Closing an energy window from both sides: 10 electrons in 8 orbitals of difluorosilylene with its F1–Si and Si–F3 bonds stretched to 3.80 Å

Difluorosilylene (F₂Si, SMILES F[Si]F, with its heavy atoms numbered from the left), with its F1–Si and Si–F3 bonds stretched from 1.62 to 3.80 Å. It lies in the yz plane. We keep 10 electrons in 8 atom-centred combinations of RHF/cc-pVDZ orbitals, and freeze the other 22. They are 1 = s(Si), 2 = p(F1), 3 = px(F3), 4 = p(F1→Si), 5 = p(Si→F1), 6 = p(Si→F3), 7 = p(F3→Si), 8 = px(Si).

H = Σ h_pq E_pq + ½ Σ (pq|rs)(E_pq E_rs − δ_qr E_ps), where E_pq = a_p†a_q + b_p†b_q, and a and b annihilate up and down electrons. Our bounds are for this finite model, defined by these rounded integrals, with h_pq = h_qp, (pq|rs) = (qp|rs) = (rs|pq) and all others zero. All energies are in millihartree.
h11 = −2451, h22 = −3277, h33 = −3276, h44 = −3263, h55 = −2126, h66 = −2126, h77 = −3264, h88 = −2080, h14 = 6, h15 = −93, h16 = −93, h17 = 6, h24 = −2, h26 = 3, h38 = 3, h45 = 22, h56 = −8, h67 = 22
(11|11) = 438, (11|22) = 136, (11|33) = 136, (11|44) = 140, (11|55) = 379, (11|66) = 379, (11|77) = 140, (11|88) = 384, (22|22) = 889, (22|33) = 96, (22|44) = 787, (22|55) = 151, (22|66) = 134, (22|77) = 97, (22|88) = 134, (33|33) = 889, (33|44) = 97, (33|55) = 134, (33|66) = 151, (33|77) = 787, (33|88) = 134, (44|44) = 860, (44|55) = 158, (44|66) = 138, (44|77) = 98, (44|88) = 138, (55|55) = 370, (55|66) = 328, (55|77) = 138, (55|88) = 330, (66|66) = 370, (66|77) = 158, (66|88) = 330, (77|77) = 860, (77|88) = 138, (88|88) = 374
(15|15) = 79, (16|16) = 79, (18|18) = 82, (24|24) = 43, (37|37) = 43, (45|45) = 1, (56|56) = 21, (58|58) = 21, (67|67) = 1, (68|68) = 21
(11|14) = −2, (11|15) = −7, (11|16) = −7, (11|17) = −2, (11|45) = −5, (11|67) = −5, (22|14) = −2, (22|15) = 23, (22|26) = −2, (22|45) = −10, (22|56) = 1, (33|16) = 23, (33|17) = −2, (33|24) = 1, (33|38) = −2, (33|56) = 1, (33|67) = −10, (44|14) = −2, (44|15) = 25, (44|26) = −2, (44|45) = −11, (44|47) = −1, (44|56) = 1, (55|14) = −1, (55|15) = 10, (55|16) = 2, (55|17) = −2, (55|45) = −3, (55|56) = 1, (55|67) = −4, (66|14) = −2, (66|15) = 2, (66|16) = 10, (66|17) = −1, (66|45) = −4, (66|56) = 1, (66|67) = −3, (77|16) = 25, (77|17) = −2, (77|24) = 1, (77|38) = −2, (77|47) = −1, (77|56) = 1, (77|67) = −11, (88|14) = −2, (88|15) = 2, (88|16) = 2, (88|17) = −2, (88|45) = −4, (88|67) = −4
(14|15) = −3, (15|45) = 2, (15|56) = 3, (15|57) = −1, (16|17) = −3, (16|24) = 1, (16|46) = −1, (16|56) = 3, (16|67) = 2, (18|37) = 1, (18|48) = −1, (18|58) = 3, (18|68) = 3, (18|78) = −1, (24|25) = −1, (36|37) = −1

We want a narrow window on the energy E of the lowest singlet. Is the lower bound or the trial state more at fault? The variational 2-RDM (two-electron reduced density matrix) lower bound, or bootstrap, is a semidefinite program. Its unknowns are the one- and two-body moments (expectation values), and it minimizes ⟨H⟩ under conditions that the true state meets. The moments that it finds, the minimizer, need not be those of any state. They can be taken real, and averaged over spin rotations and the changes of orbitals' signs that leave H unchanged. We start with the sum rules ⟨N⟩ = 10, ⟨E_pq N⟩ = 10⟨E_pq⟩ and ⟨S²⟩ = 0, and with ⟨O†O⟩ ≥ 0 for every O that removes two electrons (the P condition), adds two (Q) or moves one (G). At each step we try further conditions, going on to larger ones, up to a limit, if none gains much. We shortlist them by their results, and from that list keep the cheapest that gains at least two thirds as much as the best. We then try some larger trial states, and take the smallest that would gain more than that condition did. As if full CI were out of reach, we allow at most 999 coefficients.

For orbital 1, say, α1 = a1†a1, β1 = b1†b1, α1′ = 1 − α1, n1 = E11, m1 = 2 − n1, q1 = n1 − 1, S1 is its spin, and z1, s1 and d1 project on zero, single and double occupation. A configuration lists the number of electrons in each orbital. The upper bound comes from a cheap configuration-interaction (CI) trial state, here CI with a fixed number of electrons in each group of orbitals (2 in {1,8}, 2 in {2}, 2 in {3}, 2 in {4,5}, 2 in {6,7}), at −17614.310. Its main configurations, with their weights rounded down, are 22211110 90.4%, 22211020 3.7%, 22220110 3.7%, 02211112 1.7%, 02211022 0.06%, 02220112 0.06%. We pair the orbitals whose charges are most anticorrelated in the minimizer, and later add configurations in order of their gains in perturbation theory. Numbers are computed in floating point unless they are called proved. Proved bounds are rounded outwards. Unproved energies and gains can be off by 1 in their last digit, as we round them so that they add up. Working uses the printed numbers, an expectation value given without working uses the unrounded moments, and a 0 may be a small number rounded.

Step 1. P, Q and G give −17627.900, which leaves a gap of 13.590. We show a few of the moments, rounded, in units of 10⁻⁴. We mostly pick ones that differ a lot from the trial state's, or that a test below depends on.
moment | meaning | trial state | minimizer
n8 | electrons in px(Si) | 383 | 3290
q7 | excess electrons in p(F3→Si) | 388 | 1721
z1 | s(Si) empty | 191 | 363
m3q7 | holes in px(F3) times excess electrons in p(F3→Si) | 0 | 960
S1·S4 | spin correlation of s(Si) and p(F1→Si) | 0 | −162
S4·S8 | spin correlation of p(F1→Si) and px(Si) | 0 | −1350
E61² | a pair from s(Si) to p(Si→F3) | 0 | −819
Against the trial state, the minimizer changes the terms of H that move no electrons by +11.74. Among the others, it saves most on moving a pair from s(Si) to p(Si→F3) (−6.47), then a pair from s(Si) to p(Si→F1) (−5.96), then an electron from s(Si) to p(Si→F1) (−3.23).

Erdahl's T1 condition is ⟨O†O + OO†⟩ ≥ 0 for any sum O of products of three annihilators. The three-body terms cancel. T2 is like T1, but for products of a creator followed by two annihilators. The negative eigenvalues of the whole T1 matrix, over spin orbitals, add up to −6919 in those units, with most weight on products of the orbitals 467 (10%), 457 (8%), 168 (7%) and 158 (6%). Those of T2 add up to −33013, led by 4†67 (3%), 1†16 (3%), 1†15 (3%) and 6†67 (2%).

To find the numbered tests, we scan thousands of simple inequalities at the minimizer, and pick a few that it breaks, favouring short ones with a large estimated gain.

(1) X = q4 + q7 − m2 − m3, the electrons in p(F1), px(F3), p(F1→Si) and p(F3→Si) less 6, takes integer values, so X² ≥ X.
⟨X⟩ = ⟨q4 + q7 − m2 − m3⟩ = 1179 + 1721 − 443 − 960 = 1497
⟨X²⟩ = ⟨2 + m2 + m3 + 2 z2 + 2 z3 − s4 − s7 + 2 m2m3 − 2 m2q4 − 2 m2q7 − 2 m3q4 − 2 m3q7 + 2 q4q7⟩ = 20000 + 443 + 960 + 2(0) + 2(0) − 8820 − 8279 + 2(52) − 2(442) − 2(104) − 2(197) − 2(960) + 2(−103) = 796
⟨½X(X − 1)⟩ = ½(796) − ½(1497) = −350.5, which is impossible. The trial state gives 10.5.

(2) W = 2 S1·S4 + S1·S7 vanishes unless s(Si) has an unpaired electron. If only orbital 4 has one too, W ≥ −3/2, and if only 7 has, W ≥ −¾. If both have, W is ¾ in the quartet and −¾ ± ½√3 in the doublets. So, rounding down, W ≥ −(13/8) s1.
⟨(13/8) s1 + 2 S1·S4 + S1·S7⟩ = (13/8)(93) + 2(−162) + (−167) ≈ −340, which is impossible. The trial state gives 0.

Three sets in braces give the orbitals for each of O's three factors. Doublet or quartet limits O to that spin. We can ask that a few orbitals have a positive reduced density matrix, with only the electron numbers and spins that the other orbitals can complete. Its higher moments are new unknowns, shared with any other condition on those orbitals.
A condition's cost is its number of Lagrange multipliers: one for an equation or inequality, and r(r + 1)/2 for each spin block with r rows, which makes 6304 for P, Q and G. Its least eigenvalue is that of its matrix at the current minimizer, in the moments' units, with a row for each distinct product of operators. Its gain is the rise in the bound when we add it and solve again. A density matrix has a row for each allowed state. Higher moments are chosen to make the least eigenvalue as large as possible, even where kept conditions share them.
To search for good orbitals for a type of condition, we estimate the gains of many choices, solve with up to three of the most promising, and list the best. Other candidates may just take the orbitals of a numbered test. In all we solve with 11 conditions, and list 8.
condition | cost | least eigenvalue | gain
(1) alone | 1 | – | 2.844
(2) alone | 1 | – | 0.379
density matrix of {1,4,7} | 105 | −7.4 | 0.501
quartet T2 on {1,6,7}†{1,5,6,7}{4,5,6,7} | 465 | −208 | 1.826
density matrix of {2,3,4,7} | 902 | −1.6 | 2.845
density matrix of {1,5,6,8} | 902 | −5.2 | 5.874
doublet T2 on {1,2,4,6,7}†{1,5}{1,6,7} | 1540 | −221 | 2.347
T1 on {1,4,6}{5,7,8}{1,4,5,6,7,8} | 1656 | −386 | 0.609
We keep the density matrix of {1,5,6,8}, and the gap falls to 7.716.

We can also lower the upper bound. The trial state has 37 coefficients, one for each spin-adapted configuration, and we try some with more.
trial state | coefficients | fall in energy
CI with no singly occupied orbital (DOCI) | 56 | −346.536
multireference CISD (up to two electrons moved from 22211110 or 22211020) | 422 | 2.657
multireference CISD (up to two electrons moved from 22211110, 22211020 or 22220110) | 465 | 3.140
CISDT (up to three electrons moved from 22211110) | 876 | 3.268
The condition gained more, so the trial state stays.

Step 2.
moment | meaning | trial state | minimizer
n8 | electrons in px(Si) | 383 | 2708
s6 | p(Si→F3) singly occupied | 9607 | 8154
S4·S8 | spin correlation of p(F1→Si) and px(Si) | 0 | −1004
S5·S7 | spin correlation of p(Si→F1) and p(F3→Si) | −3942 | −2379
E61² | a pair from s(Si) to p(Si→F3) | 0 | −513

The negative eigenvalues of T1 add up to −8240, led by 467 (13%), 457 (11%), 168 (9%) and 567 (7%). Those of T2 add up to −33729, led by 6†67 (4%), 5†67 (3%), 4†67 (3%) and 5†45 (3%).

(3) W = 3 S6·S7 − 5 S5·S6 vanishes unless p(Si→F3) has an unpaired electron. If only orbital 7 has one too, W ≥ −9/4, and if only 5 has, W ≥ −5/4. If both have, W is −½ in the quartet and −3 or 4 in the doublets. So W ≥ −3 s6.
⟨3 s6 + 3 S6·S7 − 5 S5·S6⟩ = 3(8154) + 3(−5705) − 5(1787) = −1588, which is impossible. The trial state gives 1059.

(4) This tests the amplitude for moving an electron from p(Si→F3) to p(F3→Si) with the T2 operators u = a7†a4a5, v = a6†a4a5 and w = b7†b4a5, writing (u,v) for ⟨u†v + vu†⟩.
(u,u) = ⟨α4α5α7′ + α4′α5′α7⟩ = ⟨α7 + α4α5 − α4α7 − α5α7⟩ = 5614 + 250 − 3724 − 1588 = 552
(v,v) = ⟨α4α5α6′ + α4′α5′α6⟩ = ⟨α6 + α4α5 − α4α6 − α5α6⟩ = 4165 + 250 − 1485 − 2447 = 483
(w,w) = ⟨β4α5β7′ + β4′α5′β7⟩ = ⟨β7 + β4α5 − β4β7 − α5β7⟩ = 5614 + 4044 − 3724 − 3174 = 2760
(u,v) = ⟨a7†a6 − a7†a6α4 − a7†a6α5⟩ = 1551 − 617 − 573 = 361
(u,w) = ⟨a4†b7†b4a7⟩ = −1337
(v,w) = ⟨a4†b7†b4a6⟩ = 383
For O = 2u − v + w, (O,O) = 4(552) + 483 + 2760 − 4(361) + 4(−1337) − 2(383) = −2107, which is impossible. The trial state gives 1234. Mixing in 2107/3341 ≈ 63% of the trial state would repair it, so alone it can close at most that much of the gap.

Braces limit O to some orbitals.
We solve with 10 conditions, and list 8.
condition | cost | least eigenvalue | gain
(4) alone | 1 | – | 0.173
(4) with any coefficients | 6 | −364 | 0.176
(3) for every choice of orbitals | 336 | – | 0.098
density matrix of {1,4,5,6} | 902 | −12 | 1.793
density matrix of {2,3,4,7} | 902 | 0 | 0.000
quartet T2 on {1,4,5,6,8} | 1275 | −243 | 0.812
doublet T2 on {4,5,6,7}†{4,5,7}{5,6,7} | 1596 | −692 | 0.458
quartet T2 on {1,4,5,6}†{1,4,6,7}{2,4,5,6,7} | 1596 | −420 | 1.768
The last addition has cut the gain of the density matrix of {2,3,4,7} from 2.845 to 0.000. We keep the density matrix of {1,4,5,6}, and the gap falls to 5.923.

trial state | coefficients | fall in energy
the same CI with 12212110, 12211210 and 02211220 added | 42 | 2.353
the same CI with 12212110, 12211210, 02211220, 02222110, 12221110, 12211120, 21221110 and 12212020 added | 50 | 2.977
multireference CISD (up to two electrons moved from 22211110, 22211020 or 22220110) | 465 | 3.140
CISDT (up to three electrons moved from 22211110) | 876 | 3.268
We move to the same CI with 12212110, 12211210 and 02211220 added, at −17616.663, and the gap falls to 3.570.

Step 3.
moment | meaning | trial state | minimizer
n8 | electrons in px(Si) | 379 | 2517
m3q7 | holes in px(F3) times excess electrons in p(F3→Si) | 0 | 765
q5n8 | excess electrons in p(Si→F1) times electrons in px(Si) | −13 | −1052
S4·S8 | spin correlation of p(F1→Si) and px(Si) | 0 | −1022
E61² | a pair from s(Si) to p(Si→F3) | −101 | −499
Against the trial state, the minimizer changes the terms of H that move no electrons by +5.15. Among the others, it saves most on moving a pair from s(Si) to p(Si→F3) (−3.14), then a pair from s(Si) to p(Si→F1) (−3.07), then an electron from p(F1→Si) to p(Si→F1) (−1.23).

The negative eigenvalues of T1 add up to −3914, led by 467 (12%), 677 (10%), 457 (7%) and 567 (7%). Those of T2 add up to −21933, led by 4†67 (4%), 6†67 (4%), 5†67 (4%) and 6†46 (3%).

(5) X = q4 + q5 + n8 − m1, the electrons in s(Si), p(F1→Si), p(Si→F1) and px(Si) less 4, takes integer values, so X² ≥ X.
⟨X⟩ = ⟨q4 + q5 + n8 − m1⟩ = 807 + (−1277) + 2517 − 551 = 1496
⟨X²⟩ = ⟨2 + m1 + n8 + 2 z1 − s4 − s5 + 2 d8 − 2 m1q4 − 2 m1q5 − 2 m1n8 + 2 q4q5 + 2 q4n8 + 2 q5n8⟩ = 20000 + 551 + 2517 + 2(227) − 9187 − 8587 + 2(164) − 2(203) − 2(61) − 2(792) + 2(−699) + 2(410) + 2(−1052) = 1282
⟨½X(X − 1)⟩ = ½(1282) − ½(1496) = −107, which is impossible. The trial state gives 53. So alone it can close at most 107/160 ≈ 67% of the gap.

(6) X = α6 + α7 + β7 − α3′ − β3′ − 1 takes integer values, so X(X − 1) ≥ 0.
⟨½X(X − 1)⟩ = ⟨1 + 2 α3′ + 2 β3′ − α6 − α7 − β7 + α3′β3′ − α3′α6 − β3′α6 − α3′α7 − β3′α7 − α3′β7 − β3′β7 + α6α7 + α6β7 + α7β7⟩ = 10000 + 2(383) + 2(383) − 4171 − 5620 − 5620 + 0 − 12 − 16 − 383 − 383 − 383 − 383 + 334 + 3807 + 1244 = −54, which is impossible. The trial state gives 6.1.

T2′ extends T2 by letting each of its two squares add its own single annihilators, on any of the same orbitals, to O.
We solve with 19 conditions, and list 9. From a long list like this one we also drop some at random, but never the best of all.
condition | cost | least eigenvalue | gain
(6) alone | 1 | – | 0.120
(5) alone | 1 | – | 0.019
density matrix of {1,6,7} | 105 | −15 | 0.767
density matrix of {3,6,7} | 105 | −12 | 0.145
density matrices of {1,6,7}, {3,6,7}, {4,6,7} and {5,6,7} | 420 | −28 | 0.999
density matrix of {1,4,5,8} | 902 | −1.2 | 0.292
quartet T2 on {1,4,5,6}†{1,4,6,7}{2,4,5,6,7} | 1596 | −242 | 0.559
quartet T2 on {1,3,5,6,7,8} | 4095 | −183 | 0.682
T2′ on {1,4,5,6,7}†{1,7}{2,5,6,7} | 4458 | −284 | 0.818
We keep the density matrix of {1,6,7}, and the gap falls to 2.803.

trial state | coefficients | fall in energy
the same CI with 02222110, 12212020, 12220210, 12221110, 12211120, 21221110, 22111021 and 02220220 added | 54 | 0.722
multireference CISD (up to two electrons moved from 22211110 or 22211020) | 422 | 0.304
multireference CISD (up to two electrons moved from 22211110, 22211020 or 22220110) | 465 | 0.787
CI with at most two singly occupied orbitals | 476 | −47.769
We move to multireference CISD (up to two electrons moved from 22211110, 22211020 or 22220110), at −17617.450, and the gap falls to 2.016.

Step 4.
moment | meaning | trial state | minimizer
n8 | electrons in px(Si) | 395 | 2356
q6q7 | excess electrons in p(Si→F3) times excess electrons in p(F3→Si) | −456 | −1112
S4·S6 | spin correlation of p(F1→Si) and p(Si→F3) | −3782 | −2652
S4·S8 | spin correlation of p(F1→Si) and px(Si) | −7 | −1312
E51² | a pair from s(Si) to p(Si→F1) | −100 | −453

The negative eigenvalues of T1 add up to −4234, led by 467 (15%), 567 (12%), 478 (9%) and 457 (5%). Those of T2 add up to −24848, led by 7†67 (4%), 7†47 (4%), 4†67 (4%) and 5†67 (4%).

(7) This tests the spins and occupations of p(F1→Si), p(Si→F3) and p(F3→Si) with the T2 operators u = a4†a6a7 and v = b4†a6b7.
(u,u) = ⟨α4′α6α7 + α4α6′α7′⟩ = ⟨α4 − α4α6 − α4α7 + α6α7⟩ = 5414 − 1503 − 3718 + 294 = 487
(v,v) = ⟨β4′α6β7 + β4α6′β7′⟩ = ⟨β4 − β4α6 − β4β7 + α6β7⟩ = 5414 − 3271 − 3718 + 4140 = 2565
(u,v) = ⟨a4†b7†b4a7⟩ = −1316
For O = 2u + v, (O,O) = 4(487) + 2565 + 4(−1316) = −751, which is impossible. The trial state gives 673. So alone it can close at most 751/1424 ≈ 53% of the gap.

We solve with 13 conditions, and list 9.
condition | cost | least eigenvalue | gain
(7) alone | 1 | – | 0.028
density matrices of {1,6,7}, {3,6,7}, {4,6,7} and {5,6,7} | 420 | −36 | 0.232
T2 on {4,6,7} | 423 | −417 | 0.058
density matrix of {4,5,6,7} | 902 | −12 | 0.421
quartet T1 | 1596 | −135 | 0.021
quartet T2 on {1,2,4,5,6,7} | 4095 | −317 | 0.376
T2 on {1,4,5,6,7}†{1,4,5,7}{2,4,5,6,7} | 14575 | −561 | 0.436
all of T1 | 15792 | −377 | 0.290
T2′ on {1,2,4,5,6,7,8}†{5,6,7,8}{1,3,4,5,6,8} | 49906 | −823 | 0.732
We keep T2′ on {1,2,4,5,6,7,8}†{5,6,7,8}{1,3,4,5,6,8}, and the gap falls to 1.284.

trial state | coefficients | fall in energy
the same CI with 01221112, 02111221 and 02220022 added | 470 | 0.115
the same CI with 01221112, 02111221, 02220022, 02202112, 02211202, 01221220, 01221022 and 02122021 added | 475 | 0.149
CISDT (up to three electrons moved from 22211110) | 876 | 0.128
The condition gained more, so the trial state stays.

Step 5.
moment | meaning | trial state | minimizer
m3 | holes in px(F3) | 22 | 618
n8 | electrons in px(Si) | 395 | 1412
S3·S8 | spin correlation of px(F3) and px(Si) | −14 | −398
E51² | a pair from s(Si) to p(Si→F1) | −100 | −217
E61² | a pair from s(Si) to p(Si→F3) | −104 | −324
Against the trial state, the minimizer changes the terms of H that move no electrons by +2.35. Among the others, it saves most on moving a pair from s(Si) to p(Si→F3) (−1.74), then a pair from s(Si) to p(Si→F1) (−0.92), then an electron from p(F1→Si) to p(Si→F1) (−0.68).

The negative eigenvalues of T1 add up to −174, led by 158 (21%), 445 (17%), 266 (16%) and 467 (9%). Those of T2 add up to −1498, led by 3†36 (4%), 1†14 (4%), 2†26 (3%) and 5†45 (3%).

We solve with 6 conditions, and list 5.
condition | cost | least eigenvalue | gain
density matrix of {1,2,4,5} | 902 | −0.57 | 0.159
quartet T1 | 1596 | 20 | 0.000
T2 on {1,4,5,6,7}†{1,4,5,7}{2,4,5,6,7} | 14575 | −9.7 | 0.007
quartet T2 | 25200 | −36 | 0.046
doublet T2 on {1,2,4,5,6,7,8}†{1,4,5,6}{1,2,3,4,5,6,7,8} | 56616 | −34 | 0.148
We keep the density matrix of {1,2,4,5}, and the gap falls to 1.125.

trial state | coefficients | fall in energy
the same CI with 01221112, 02111221 and 02220022 added | 470 | 0.115
the same CI with 01221112, 02111221, 02220022, 02202112, 02211202, 01221220, 01221022 and 02122021 added | 475 | 0.149
CISDT (up to three electrons moved from 22211110) | 876 | 0.128
The condition gained more, so the trial state stays.

We stop here, as the conditions' gains have become small next to their total so far.

These five additions cost 52717. Leaving out each addition in turn would lose 1.703, 0.174, 0.026, 0.594 and 0.159. For comparison, with the last trial state, P, Q and G would leave 9.190 with all of T1 at a cost of 15792, or 0.969 with all of T2′ at a cost of 164856.

For the conditions that we kept, the Lagrange multipliers write H as a constant plus terms with nonnegative expectation values (a sum-of-squares certificate, too long to print). Rounding them and the trial state, checking in exact arithmetic and rounding the result outwards proves −17618.575 ≤ E ≤ −17617.450.
Evaluating the certificate in the trial state shows where the remaining gap is, rounded so as to add up: 0.001 in P, 0.043 in Q, 0.380 in G, 0.151 in the density matrix of {1,5,6,8}, 0.074 in the density matrix of {1,4,5,6}, 0.017 in the density matrix of {1,6,7}, 0.378 in T2′ on {1,2,4,5,6,7,8}†{5,6,7,8}{1,3,4,5,6,8} and 0.081 in the density matrix of {1,2,4,5}. Full CI, which is affordable here, gives −17617.613, so 0.163 of the gap is the trial state's own error.